Conserved strings in the cluster model in a field on a square

Each site has a spin ½ with Pauli matrices X, Y, Z, and a string is a product of these. Find the lowest eigenvalue E₀, and the next, of
  (a) H = −X₁Z₂Z₄ − Z₁X₂Z₃ − Z₂X₃Z₄ − Z₁Z₃X₄ − X₁ − X₂ − X₃ − X₄
  (b) H = −3X₁Z₂Z₄ − 3Z₁X₂Z₃ − 3Z₂X₃Z₄ − 3Z₁Z₃X₄ − X₁ − X₂ − X₃ − X₄
  (c) H = −2X₁Z₂Z₄ − 2Z₁X₂Z₃ − 2Z₂X₃Z₄ − 2Z₁Z₃X₄ − 3X₁ − 3X₂ − 3X₃ − 3X₄
  (d) H = −4X₁Z₂Z₄ − 4Z₁X₂Z₃ − 4Z₂X₃Z₄ − 4Z₁Z₃X₄ − 3X₁ − 3X₂ − 3X₃ − 3X₄

Lower bounds are rounded down.

(a) A sum Σ aP of mutually anticommuting strings squares to Σ a², so it is at least −√(Σ a²). Splitting the terms into such groups,
  −X₁ − Z₁X₂Z₃ ≥ −√(1 + 1) = −√2
  −X₂ − X₁Z₂Z₄ ≥ −√(1 + 1) = −√2
  −X₃ − Z₁Z₃X₄ ≥ −√(1 + 1) = −√2
  −X₄ − Z₂X₃Z₄ ≥ −√(1 + 1) = −√2
and E₀ ≥ −4√2 ≥ −5.6569.

The independent strings q₁ = X₁X₃ and q₂ = X₂X₄ commute with each other and with every term, so each can be set to ±1. Since Z₂X₃Z₄ = q₁·X₁Z₂Z₄, Z₁Z₃X₄ = q₂·Z₁X₂Z₃, X₃ = q₁·X₁, X₄ = q₂·X₂,
  H = (−1 − q₁)X₁Z₂Z₄ + (−1 − q₂)X₂ + (−1 − q₂)Z₁X₂Z₃ + (−1 − q₁)X₁.
Here X₁Z₂Z₄ and X₂ anticommute, and Z₁X₂Z₃ and X₁ anticommute, while the two groups commute. In a sector both groups and their product are traceless, so each gives a square root with either sign.

Each row is a sector. Its lowest level is the constant, if any, minus the length of each vector of coefficients.
q₁ q₂ | coefficients of X₁Z₂Z₄, X₂ | coefficients of Z₁X₂Z₃, X₁ | lowest level
+ + | (−2, −2) | (−2, −2) | −4√2 ≈ −5.657
+ − | (−2, 0) | (0, −2) | −4
− + | (0, −2) | (−2, 0) | −4
− − | (0, 0) | (0, 0) | 0

Each choice of the q's and of the roots' signs holds one state. So E₀ = −4√2 ≈ −5.6569, with one state. The next level is −4, and the gap is −4 + 4√2 ≈ 1.6569. The first bound was already exact.

(b) Grouping the terms,
  −X₁ − 3Z₁X₂Z₃ ≥ −√(1 + 9) = −√10
  −X₂ − 3X₁Z₂Z₄ ≥ −√(1 + 9) = −√10
  −X₃ − 3Z₁Z₃X₄ ≥ −√(1 + 9) = −√10
  −X₄ − 3Z₂X₃Z₄ ≥ −√(1 + 9) = −√10
and E₀ ≥ −4√10 ≥ −12.6492.

As before,
  H = (−3 − 3q₁)X₁Z₂Z₄ + (−1 − q₂)X₂ + (−3 − 3q₂)Z₁X₂Z₃ + (−1 − q₁)X₁.

q₁ q₂ | coefficients of X₁Z₂Z₄, X₂ | coefficients of Z₁X₂Z₃, X₁ | lowest level
+ + | (−6, −2) | (−6, −2) | −4√10 ≈ −12.649
+ − | (−6, 0) | (0, −2) | −8
− + | (0, −2) | (−6, 0) | −8
− − | (0, 0) | (0, 0) | 0

Each choice of the q's and of the roots' signs holds one state. So E₀ = −4√10 ≈ −12.6491, with one state. The next level is −8, and the gap is −8 + 4√10 ≈ 4.6491. The first bound was already exact.

(c) Grouping the terms,
  −3X₁ − 2Z₁X₂Z₃ ≥ −√(9 + 4) = −√13
  −3X₂ − 2X₁Z₂Z₄ ≥ −√(9 + 4) = −√13
  −3X₃ − 2Z₁Z₃X₄ ≥ −√(9 + 4) = −√13
  −3X₄ − 2Z₂X₃Z₄ ≥ −√(9 + 4) = −√13
and E₀ ≥ −4√13 ≥ −14.4223.

As before,
  H = (−2 − 2q₁)X₁Z₂Z₄ + (−3 − 3q₂)X₂ + (−2 − 2q₂)Z₁X₂Z₃ + (−3 − 3q₁)X₁.

q₁ q₂ | coefficients of X₁Z₂Z₄, X₂ | coefficients of Z₁X₂Z₃, X₁ | lowest level
+ + | (−4, −6) | (−4, −6) | −4√13 ≈ −14.422
+ − | (−4, 0) | (0, −6) | −10
− + | (0, −6) | (−4, 0) | −10
− − | (0, 0) | (0, 0) | 0

Each choice of the q's and of the roots' signs holds one state. So E₀ = −4√13 ≈ −14.4222, with one state. The next level is −10, and the gap is −10 + 4√13 ≈ 4.4222. The first bound was already exact.

(d) Grouping the terms,
  −3X₁ − 4Z₁X₂Z₃ ≥ −√(9 + 16) = −5
  −3X₂ − 4X₁Z₂Z₄ ≥ −√(9 + 16) = −5
  −3X₃ − 4Z₁Z₃X₄ ≥ −√(9 + 16) = −5
  −3X₄ − 4Z₂X₃Z₄ ≥ −√(9 + 16) = −5
and E₀ ≥ −20.

As before,
  H = (−4 − 4q₁)X₁Z₂Z₄ + (−3 − 3q₂)X₂ + (−4 − 4q₂)Z₁X₂Z₃ + (−3 − 3q₁)X₁.

q₁ q₂ | coefficients of X₁Z₂Z₄, X₂ | coefficients of Z₁X₂Z₃, X₁ | lowest level
+ + | (−8, −6) | (−8, −6) | −20
+ − | (−8, 0) | (0, −6) | −14
− + | (0, −6) | (−8, 0) | −14
− − | (0, 0) | (0, 0) | 0

Each choice of the q's and of the roots' signs holds one state. So E₀ = −20, with one state. The next level is −14, and the gap is 6. The first bound was already exact.